Ground state of 4 logarithmic charges on the interval (0, 1) beside 2 fixed charges

4 classical unit charges move on the interval (0, 1), with the pair energy −ln|x − x′|. Each also has the energy U(x) = −(3/2) ln|x| − 5 ln|x − 1|, from a charge 3/2 fixed at 0 and a charge 5 fixed at 1. Find the lowest energy E₀, and how close small clusters come to it from below.

Bounds are rounded outwards (lower ones down, upper ones up). Gaps come from the printed bounds.

With the order fixed, every term is convex, so the energy lies above its tangent plane and a stationary point is that sector's minimum. Following Stieltjes, let y = Π(x − x_i). The force on x_i from the other mobile charges is y″/(2y′), and must equal U′ = −(3/2)/x − 5/(x − 1). So (x² − x)y″ + (13x − 3)y′ vanishes at all 4 zeros of y, and is a multiple of y. The leading power fixes the factor as 64.

The operator acts as x ↦ 13x − 3, x² ↦ 28x² − 8x, x³ ↦ 45x³ − 15x², x⁴ ↦ 64x⁴ − 24x³. Matching powers from the top, each coefficient is the one before times −24/19, −5/12, −8/51, −3/64, so y is proportional to the shifted Jacobi polynomial 3876x⁴ − 4896x³ + 2040x² − 320x + 15, with zeros at 0.081, 0.211, 0.384, 0.587.

The energy needs only symmetric functions. The discriminant Π(x_i − x_j)² is 2²·3⁻²·5²·11·13³·17⁻⁴·19⁻⁶, while |y(0)| = 2⁻²·5·17⁻¹·19⁻¹ and |y(1)| = 2⁻²·3⁻¹·5·11·13·17⁻¹·19⁻¹. So
E₀ = 12 ln 2 + 6 ln 3 − 7.5 ln 5 − 5.5 ln 11 − 6.5 ln 13 + 8.5 ln 17 + 9.5 ln 19,
which lies between 25.032544 and 25.032545.

Cluster bounds, for comparison. Averaging over all subsets of m charges, E is 12/(m(m − 1)) times the mean energy of a subset in the weaker field tU, with t = (m − 1)/3. The same equation gives a subset's minimum. The last column is the gap per pair, relative to the unit coupling.
m | t | polynomial | best positions | minimum | factor | lower bound | gap
2 | 1/3 | 152x² − 96x + 9 | 0.115, 0.517 | 3.73908 | 6 | 22.434 | 43%
3 | 2/3 | 5320x³ − 5040x² + 1296x − 81 | 0.093, 0.293, 0.562 | 12.09152 | 2 | 24.183 | 14%